Sharing out the kinetic energy in H₅⁴⁺ as a piece of the triangular lattice

Nuclei 1–5, each of charge 1, are fixed in the xy plane at (0,1), (1,0), (2,1), (4,1) and (6,1), with x in units of 0.5 and y in units of 0.5√3. An electron in ℝ³, at distances r₁, …, r₅ from them, has H = −½Δ − 1/r₁ − … − 1/r₅ in atomic units. How well do fragments of fewer than 5 nuclei bound its ground energy E from below?

Bounds are rounded outwards (lower ones down, upper ones up). Gaps, and the percentages of them closed, come from the printed bounds.

The point group is Cs, and no two sites are equivalent. The distances are
site | to 1 | to 2 | to 3 | to 4 | to 5
1 | 0 | 1 | 1 | 2 | 3
2 | 1 | 0 | 1 | 1.73 | 2.65
3 | 1 | 1 | 0 | 1 | 2
4 | 2 | 1.73 | 1 | 0 | 1
5 | 3 | 2.65 | 2 | 1 | 0

If H is an average of Hamiltonians with charges on fewer sites, E is at least the average of their ground energies, since H's ground state is a trial state for each of these fragments. Single atoms do best with charge 5 each and the weights 1/5, 1/5, 1/5, 1/5 and 1/5, which gives E ≥ −12.5. For more sites, a search with linear programs picks weights, and charges in steps of 0.5. Beyond pairs it skips some sets of sites, favouring the most spread out. Pairs are certified in spheroidal coordinates, larger fragments by Birman–Schwinger.

With nearest-neighbour pairs:
−½Δ − 2.5/r₁ − 2.5/r₂ (sites 1 apart) ≥ −6.212, weight 1/5
−½Δ − 2.5/r₁ − 2.5/r₃ (sites 1 apart) ≥ −6.212, weight 1/5
−½Δ − 2.5/r₂ − 2.5/r₃ (sites 1 apart) ≥ −6.212, weight 1/5
−½Δ − 2.5/r₄ − 2.5/r₅ (sites 1 apart) ≥ −6.212, weight 2/5
The charges add up: (1/5)(2.5) + (1/5)(2.5) = 1 on {1}; (1/5)(2.5) + (1/5)(2.5) = 1 on {2}; (1/5)(2.5) + (1/5)(2.5) = 1 on {3}; (2/5)(2.5) = 1 on {4}; (2/5)(2.5) = 1 on {5}. So E ≥ −(1/5)(6.212) − (1/5)(6.212) − (1/5)(6.212) − (2/5)(6.212) ≥ −6.212.

With all pairs:
−½Δ − 2.5/r₁ − 2.5/r₄ (sites 2 apart) ≥ −4.528, weight 2/5
−½Δ − 2.5/r₂ − 2.5/r₃ (sites 1 apart) ≥ −6.212, weight 1/5
−½Δ − 2.5/r₂ − 2.5/r₅ (sites 2.65 apart) ≥ −4.117, weight 1/5
−½Δ − 2.5/r₃ − 2.5/r₅ (sites 2 apart) ≥ −4.528, weight 1/5
The charges add up: (2/5)(2.5) = 1 on {1}; (1/5)(2.5) + (1/5)(2.5) = 1 on {2}; (1/5)(2.5) + (1/5)(2.5) = 1 on {3}; (2/5)(2.5) = 1 on {4}; (1/5)(2.5) + (1/5)(2.5) = 1 on {5}. So E ≥ −(2/5)(4.528) − (1/5)(6.212) − (1/5)(4.117) − (1/5)(4.528) ≥ −4.783.

With triples:
−½Δ − 1.5/r₁ − 1.5/r₂ − 2/r₄ (sites 1, 2, 1.73 apart) ≥ −4.060, weight 1/4
−½Δ − 2/r₁ − 1/r₃ − 2/r₄ (sites 1, 2, 1 apart) ≥ −4.422, weight 1/4
−½Δ − 1.5/r₁ − 1.5/r₃ − 2/r₅ (sites 1, 3, 2 apart) ≥ −3.684, weight 1/12
−½Δ − 1.5/r₂ − 1.5/r₃ − 2/r₅ (sites 1, 2.65, 2 apart) ≥ −3.753, weight 5/12
The charges add up: (1/4)(1.5) + (1/4)(2) + (1/12)(1.5) = 1 on {1}; (1/4)(1.5) + (5/12)(1.5) = 1 on {2}; (1/4)(1) + (1/12)(1.5) + (5/12)(1.5) = 1 on {3}; (1/4)(2) + (1/4)(2) = 1 on {4}; (1/12)(2) + (5/12)(2) = 1 on {5}. So E ≥ −(1/4)(4.060) − (1/4)(4.422) − (1/12)(3.684) − (5/12)(3.753) ≥ −3.992.

With quadruples:
−½Δ − 1/r₁ − 1/r₂ − 1.5/r₃ − 2/r₅ (sites 1, 1, 3, 1, 2.65, 2 apart) ≥ −4.133, weight 1/4
−½Δ − 1.5/r₁ − 1.5/r₂ − 2/r₄ (sites 1, 2, 1.73 apart) ≥ −4.060, weight 1/4
−½Δ − 1.5/r₁ − 1/r₃ − 1/r₄ − 1/r₅ (sites 1, 2, 3, 1, 2, 1 apart) ≥ −3.303, weight 1/4
−½Δ − 1.5/r₂ − 1.5/r₃ − 1/r₄ − 1/r₅ (sites 1, 1.73, 2.65, 1, 2, 1 apart) ≥ −4.158, weight 1/4
The charges add up: (1/4)(1) + (1/4)(1.5) + (1/4)(1.5) = 1 on {1}; (1/4)(1) + (1/4)(1.5) + (1/4)(1.5) = 1 on {2}; (1/4)(1.5) + (1/4)(1) + (1/4)(1.5) = 1 on {3}; (1/4)(2) + (1/4)(1) + (1/4)(1) = 1 on {4}; (1/4)(2) + (1/4)(1) + (1/4)(1) = 1 on {5}. So E ≥ −(1/4)(4.133) − (1/4)(4.060) − (1/4)(3.303) − (1/4)(4.158) ≥ −3.914.

All 5 nuclei together, with 10 Sturmian shells each, give −3.7458 ≤ E ≤ −3.7394 in 1.3 s. Gaps are measured from −3.7394.
fragments | site sets tried | lower | gap/(−E) | previous gap closed | added time
atoms | 5 | −12.5 | 234% | – | –
nearest-neighbour pairs | 5 | −6.212 | 66% | 72% | 70 ms
all pairs | 10 | −4.783 | 28% | 58% | 0.2 s
triples | 7 | −3.992 | 6.8% | 76% | 16 s
quadruples | 4 | −3.914 | 4.7% | 31% | 16 s

By weight, the chosen pairs are 1.93 apart, against 1.64 over all 10 pairs. Searching again without one pair takes −4.783 to −5.003 for {3,5}, −4.867 for {1,4}, −4.838 for {2,3} and −4.812 for {2,5}. The pair bound lets each fragment choose its own state, with these uncertified moments:
state | ⟨−½Δ⟩ | ⟨1/r⟩ at 1 | ⟨1/r⟩ at 2 | ⟨1/r⟩ at 3 | ⟨1/r⟩ at 4 | ⟨1/r⟩ at 5
{1,4}, charges 2.5, 2.5 | 2.76 | 1.46 | – | – | 1.46 | –
{2,3}, charges 2.5, 2.5 | 3.26 | – | 1.89 | 1.89 | – | –
{2,5}, charges 2.5, 2.5 | 2.93 | – | 1.41 | – | – | 1.41
{3,5}, charges 2.5, 2.5 | 2.76 | – | – | 1.46 | – | 1.46
all 5 | 1.3 | 1.01 | 1.09 | 1.42 | 0.974 | 0.536
On average they pay 2.89 of kinetic energy for 7.67 of attraction, where the real state pays 1.3 for 5.0.

The nuclei repel by at least 7.288, so the −6.212 from nearest-neighbour pairs, unlike the atoms' bound, puts this geometry above −0.5, the energy of hydrogen and 4 distant bare nuclei.